Do the charges −1, −1.05 and 1 bind at masses 1, 0.8 and 1/2?

In the 3D continuum (ħ = 1), three particles with masses 1, 0.8 and 1/2 and charges −1, −1.05 and 1 have
H = p₁²/2 + 5p₂²/8 + p₃² + 1.05/r₁₂ − 1/r₁₃ − 1.05/r₂₃.
E is the bottom of the spectrum at zero total momentum.

Final and intermediate bounds are rounded outwards (lower ones down, upper ones up), with their coefficients rounded in the safe direction. Percentages come from the printed numbers.

1. The threshold. The atom 13 has reduced mass 1/3 and energy −1/6 and the atom 23 has reduced mass 4/13 and energy −441/2600, so binding means E < −441/2600 ≈ −0.16962. Far away, particle 1 feels 1/(20r), so any binding has to come from short distances.

2. One exponential. Any state's mean energy bounds E from above. Put r₁₂ = x + y, r₁₃ = x + z, r₂₃ = y + z, with volume r₁₂r₁₃r₂₃ dx dy dz. For the weight exp(−αx − βy − γz), let Π = αβγ. In units of 1/Π³, the overlap (the integral of 1) is 2(α + β + γ)(αβ + αγ + βγ) − 4Π, and the integral of 1/r₁₂ is 2α²β² + (α + β + γ)Π. By parts, ψ = e^(−F) has ⟨p²⟩ = ⟨∇²F⟩/2. Between two exponentials with exponents a, b and a′, b′ at a particle, its p² gives (a + b)(a′ + b′) − (ab′ + a′b)(1 − cos θ), with θ the angle there, and the integral of 1 − cos θ₁ is 4α²(β + γ). Take ψ = exp(−r₁₃/2 − 13r₂₃/2).
ψ² has (α, β, γ) = (1, 13, 14), Π = 182 and overlap 2·28·209 − 4·182 = 10976. 1/r₁₂ gives 2·13² + 5096 = 5434, 1/r₁₃ gives 2·14² + 5096 = 5488 and 1/r₂₃ gives 2·182² + 5096 = 71344.
Then p₁² gives (1/2)·5488 = 2744, p₂² gives (13/2)·71344 = 463736 and p₃² gives (1/2)·5488 + (13/2)·71344 = 466480. The kinetic energy is (1/2)·2744 + (5/8)·463736 + 466480 = 757687 and the net attraction is −1.05·5434 + 5488 + 1.05·71344 = 149387/2.
Multiplying the exponents by λ gives ⟨H⟩ ≤ 69.0313λ² − 6.80516λ. At λ ≈ 0.04929, E ≤ −6.80516²/(4·69.0313) ≤ −0.16771. That is 1.1% above −441/2600.

3. Two exponentials. Take ψ = φ + χ, with φ = exp(−4r₁₃ − r₂₃) and χ = exp(−r₁₃ − 4r₂₃).
φ² has (α, β, γ) = (8, 2, 10), Π = 160 and overlap 2·20·116 − 4·160 = 4000. 1/r₁₂ gives 2·16² + 3200 = 3712, 1/r₁₃ gives 2·80² + 3200 = 16000 and 1/r₂₃ gives 2·20² + 3200 = 4000.
Then p₁² gives 4·16000 = 64000, p₂² gives 4000 and p₃² gives 4·16000 + 4000 = 68000. The kinetic energy is (1/2)·64000 + (5/8)·4000 + 68000 = 102500 and the net attraction is −1.05·3712 + 16000 + 1.05·4000 = 16302.4.
φχ has (α, β, γ) = (5, 5, 10), Π = 250 and overlap 2·20·125 − 4·250 = 4000. 1/r₁₂ gives 2·25² + 5000 = 6250, 1/r₁₃ gives 2·50² + 5000 = 10000 and 1/r₂₃ gives 2·50² + 5000 = 10000. The three 1 − cos θ give 1500, 1500 and 4000.
Then p₁² gives 4·4000 = 16000, p₂² gives 4·4000 = 16000 and p₃² gives 25·4000 − 17·4000 = 32000. The kinetic energy is (1/2)·16000 + (5/8)·16000 + 32000 = 50000 and the net attraction is −1.05·6250 + 10000 + 1.05·10000 = 27875/2.
χ² has (α, β, γ) = (2, 8, 10), Π = 160 and overlap 2·20·116 − 4·160 = 4000. 1/r₁₂ gives 2·16² + 3200 = 3712, 1/r₁₃ gives 2·20² + 3200 = 4000 and 1/r₂₃ gives 2·80² + 3200 = 16000.
Then p₁² gives 4000, p₂² gives 4·16000 = 64000 and p₃² gives 4000 + 4·16000 = 68000. The kinetic energy is (1/2)·4000 + (5/8)·64000 + 68000 = 110000 and the net attraction is −1.05·3712 + 4000 + 1.05·16000 = 16902.4.
Relative to φ², the other two have the weights 2·(16/25)³ = 0.524288 and (1)³ = 1. The sums are about 10097.15 for the norm, 238714.4 for the kinetic energy and 40512.06 for the attraction.
Multiplying the exponents by λ gives ⟨H⟩ ≤ 23.6418λ² − 4.01222λ. At λ ≈ 0.08485, E ≤ −4.01222²/(4·23.6418) ≤ −0.17022.

Result: E ≤ −0.17022. The system is bound by at least 0.17022 − 441/2600 ≥ 0.00060, or about 0.35% of the atom's binding energy, which step 2's state missed. A large basis gives −0.17489 (uncertified), so the proof finds about 11% of the binding.
Step 3's state has ⟨1/r₁₂⟩ ≤ 0.0900, ⟨1/r₁₃⟩ ≈ 0.212 and ⟨1/r₂₃⟩ ≈ 0.212. So it stays below −441/2600 while the coefficient of 1/r₁₂ is under 1.05 + 0.00060/0.0900 ≥ 1.0566.

Second case. Three particles with masses 1, 0.8 and 1/2 and charges −1, −1.05 and 1.05 have
H = p₁²/2 + 5p₂²/8 + p₃² + 1.05/r₁₂ − 1.05/r₁₃ − 1.1025/r₂₃.

1. The threshold. The atom 13 has reduced mass 1/3 and energy −0.18375 and the atom 23 has reduced mass 4/13 and energy −194481/1040000, so binding means E < −194481/1040000 ≈ −0.18700.

2. One exponential. Take ψ = exp(−r₁₃/2 − 13r₂₃/2).
ψ² has (α, β, γ) = (1, 13, 14), Π = 182 and overlap 2·28·209 − 4·182 = 10976. 1/r₁₂ gives 2·13² + 5096 = 5434, 1/r₁₃ gives 2·14² + 5096 = 5488 and 1/r₂₃ gives 2·182² + 5096 = 71344.
Then p₁² gives (1/2)·5488 = 2744, p₂² gives (13/2)·71344 = 463736 and p₃² gives (1/2)·5488 + (13/2)·71344 = 466480. The kinetic energy is (1/2)·2744 + (5/8)·463736 + 466480 = 757687 and the net attraction is −1.05·5434 + 1.05·5488 + 1.1025·71344 = 78713.46.
Multiplying the exponents by λ gives ⟨H⟩ ≤ 69.0313λ² − 7.17141λ. At λ ≈ 0.05194, E ≤ −7.17141²/(4·69.0313) ≤ −0.18625. That is 0.40% above −194481/1040000.

3. Two exponentials. Take ψ = φ + 0.9χ, with φ = exp(−7r₁₃ − 2r₂₃) and χ = exp(−2r₁₃ − 7r₂₃).
φ² has (α, β, γ) = (14, 4, 18), Π = 1008 and overlap 2·36·380 − 4·1008 = 23328. 1/r₁₂ gives 2·56² + 36288 = 42560, 1/r₁₃ gives 2·252² + 36288 = 163296 and 1/r₂₃ gives 2·72² + 36288 = 46656.
Then p₁² gives 7·163296 = 1143072, p₂² gives 2·46656 = 93312 and p₃² gives 7·163296 + 2·46656 = 1236384. The kinetic energy is (1/2)·1143072 + (5/8)·93312 + 1236384 = 1866240 and the net attraction is −1.05·42560 + 1.05·163296 + 1.1025·46656 = 178211.04.
φχ has (α, β, γ) = (9, 9, 18), Π = 1458 and overlap 2·36·405 − 4·1458 = 23328. 1/r₁₂ gives 2·81² + 52488 = 65610, 1/r₁₃ gives 2·162² + 52488 = 104976 and 1/r₂₃ gives 2·162² + 52488 = 104976. The three 1 − cos θ give 8748, 8748 and 23328.
Then p₁² gives 14·23328 = 326592, p₂² gives 14·23328 = 326592 and p₃² gives 81·23328 − 53·23328 = 653184. The kinetic energy is (1/2)·326592 + (5/8)·326592 + 653184 = 1020600 and the net attraction is −1.05·65610 + 1.05·104976 + 1.1025·104976 = 157070.34.
χ² has (α, β, γ) = (4, 14, 18), Π = 1008 and overlap 2·36·380 − 4·1008 = 23328. 1/r₁₂ gives 2·56² + 36288 = 42560, 1/r₁₃ gives 2·72² + 36288 = 46656 and 1/r₂₃ gives 2·252² + 36288 = 163296.
Then p₁² gives 2·46656 = 93312, p₂² gives 7·163296 = 1143072 and p₃² gives 2·46656 + 7·163296 = 1236384. The kinetic energy is (1/2)·93312 + (5/8)·1143072 + 1236384 = 1997460 and the net attraction is −1.05·42560 + 1.05·46656 + 1.1025·163296 = 184334.64.
Relative to φ², the other two have the weights 1.8·(56/81)³ ≈ 0.5948145 and 0.81·1³ = 0.81. The sums are about 56099.51 for the norm, 4091250 for the kinetic energy and 420949.8 for the attraction.
Multiplying the exponents by λ gives ⟨H⟩ ≤ 72.9285λ² − 7.50362λ. At λ ≈ 0.05145, E ≤ −7.50362²/(4·72.9285) ≤ −0.19301.

Result: E ≤ −0.19301. The system is bound by at least 0.19301 − 194481/1040000 ≥ 0.00600, or about 3.2% of the atom's binding energy, which step 2's state missed. A large basis gives −0.19873 (uncertified), so the proof finds about 51% of the binding.
Step 3's state has ⟨1/r₁₂⟩ ≤ 0.107, ⟨1/r₁₃⟩ ≈ 0.242 and ⟨1/r₂₃⟩ ≈ 0.221. So it stays below −194481/1040000 while the coefficient of 1/r₁₂ is under 1.05 + 0.00600/0.107 ≥ 1.106.